Free energy of a spin-1 Heisenberg cluster on a ring of 7

Quantum spins a, b, c, d, e, f, g of size 1 have H = ΣJ S·S′ = a·b + b·c + c·d + d·e + e·f + f·g − 2 a·g. With ħ and Boltzmann's constant 1, bound F = −T ln Z at T = 2.

Bounds are rounded outwards (lower ones down, upper ones up), and the gaps between them come from the printed numbers.

There are 3⁷ = 2187 states. With X = S(S + 1) = 2, the means mₙ of Hⁿ over them are m₁ = 0, m₂ = ΣJ²XX′/3 = (6×2² + 4×2²)/3 = 40/3 and, with no triangles, m₃ = −ΣJ³XX′/6 = −(6×2² − 8×2²)/6 = 4/3. Exact integer traces give the next ones as 4064/9, 340/9, 197000/9, −395780/81.

Adding angular momenta, b·(a + c) ≥ −3, −2 a·g ≥ −2, d·(c + e) ≥ −3 and f·(e + g) ≥ −3, so H ≥ −11. Likewise b·(a + c) ≤ 2, −2 a·g ≤ 4, d·(c + e) ≤ 2 and f·(e + g) ≤ 2, so H ≤ 10.

Z/2187 is the mean over the spectrum of φ(x) = exp(−(1/2)x), whose derivatives alternate in sign. A Gauss, Radau or Lobatto rule replaces the spectrum by a few weighted nodes with the same first K moments. It fixes none, one or both of those two ends as nodes, and the others are the roots of an orthogonal polynomial. By Hermite's remainder it overestimates Z if it has a node at −11, and otherwise underestimates it.
K = 2: Radau gives (40/403) φ(−11) + (363/403) φ(40/33) ≈ 24.29 + 0.49, so F ≥ −21.801.
   Radau gives (15/17) φ(−4/3) + (2/17) φ(10) ≈ 1.7186 + 0.0008, so F ≤ −16.464.
K = 3: Lobatto gives 0.05187 φ(−11) + 0.8778 φ(−22/145) + 0.07037 φ(10) ≈ 12.69 + 0.95 + 0.0005, so F ≥ −20.607.
   Gauss, from the roots of 30x² − 3x − 400, gives 0.506846 φ((3 − √48009)/60) + 0.4932 φ((3 + √48009)/60) ≈ 3.0690 + 0.0775, so F ≤ −17.673.
K = 4: Radau, from the roots of 9789x² − 21297x − 105892, gives 0.01876 φ(−11) + 0.61490 φ(−2.3764) + 0.3663 φ(4.552) ≈ 4.590 + 2.018 + 0.038, so F ≥ −19.169.
   Radau, from the roots of 3855x² + 8850x − 39086, gives 0.3629 φ(−4.533) + 0.6088 φ(2.237) + 0.02831 φ(10) ≈ 3.500 + 0.199 + 0.0002, so F ≤ −17.996.
K = 5: Lobatto, from the roots of 990057x² + 184839x − 10355036, gives 0.01094 φ(−11) + 0.4812 φ(−3.329) + 0.4894 φ(3.142) + 0.01846 φ(10) ≈ 2.677 + 2.542 + 0.102 + 0.0001, so F ≥ −18.724.
   Gauss, from the roots of 18471x³ + 1698x² − 625721x − 47268, gives 0.1925 φ(−5.829) + 0.6065 φ(−0.07554) + 0.2010 φ(5.812) ≈ 3.550 + 0.630 + 0.011, so F ≤ −18.246.
K = 6: Radau, from the roots of x³ − 2.6668x² − 27.874x + 27.283, gives 0.0052588 φ(−11) + 0.29692 φ(−4.6287) + 0.5534 φ(0.9253) + 0.14445 φ(6.370) ≈ 1.287 + 3.004 + 0.348 + 0.006, so F ≥ −18.453.
   Radau, from the roots of x³ + 3.1819x² − 26.782x − 33.888, gives 0.12834 φ(−6.5001) + 0.55373 φ(−1.1633) + 0.3082 φ(4.482) + 0.009710 φ(10) ≈ 3.310 + 0.991 + 0.033 + 7×10⁻⁵, so F ≤ −18.313.

Twenty traces took 4 s. Gaps are relative to −T ln 2187 − F, which is 2.99 at the last row's midpoint, and some odd K are skipped.
K | F ≥ | F ≤ | gap
6 | −18.453 | −18.313 | 4.7%
7 | −18.397 | −18.352 | 1.5%
8 | −18.373 | −18.361 | 0.40%
9 | −18.3680 | −18.3650 | 0.10%
10 | −18.36635 | −18.36575 | 0.020%
12 | −18.366060 | −18.366037 | 0.00077%
14 | −18.36604870 | −18.36604807 | 2.1×10⁻⁵%
For the lower bound at K = 6, the bond-by-bond floor −14 gives −18.571, and the floor −10.30 from a certified diagonalization gives −18.432.

The susceptibility has χT = tr M²e^(−H/T)/Z, with M = ΣSᶻ. The same rules bound that trace, on the spectrum weighted by M², and it is divided by the opposite bound on Z. The mean of M² over all states is ΣX/3 = 14/3, that of M²H is (2/9)ΣJXX′ = 32/9, and higher powers of H give 1592/27, 3640/27, 159064/81, 547448/81. With K = 12:
T | F ≥ | F ≤ | χT ≥ | χT ≤
8 | −62.346 | −62.345 | 4.202 | 4.203
4 | −32.369 | −32.368 | 3.722 | 3.723
2 | −18.367 | −18.366 | 2.853 | 2.854
1 | −12.71 | −12.69 | 1.71 | 1.76
1/2 | −11.19 | −10.88 | 0.47 | 2.17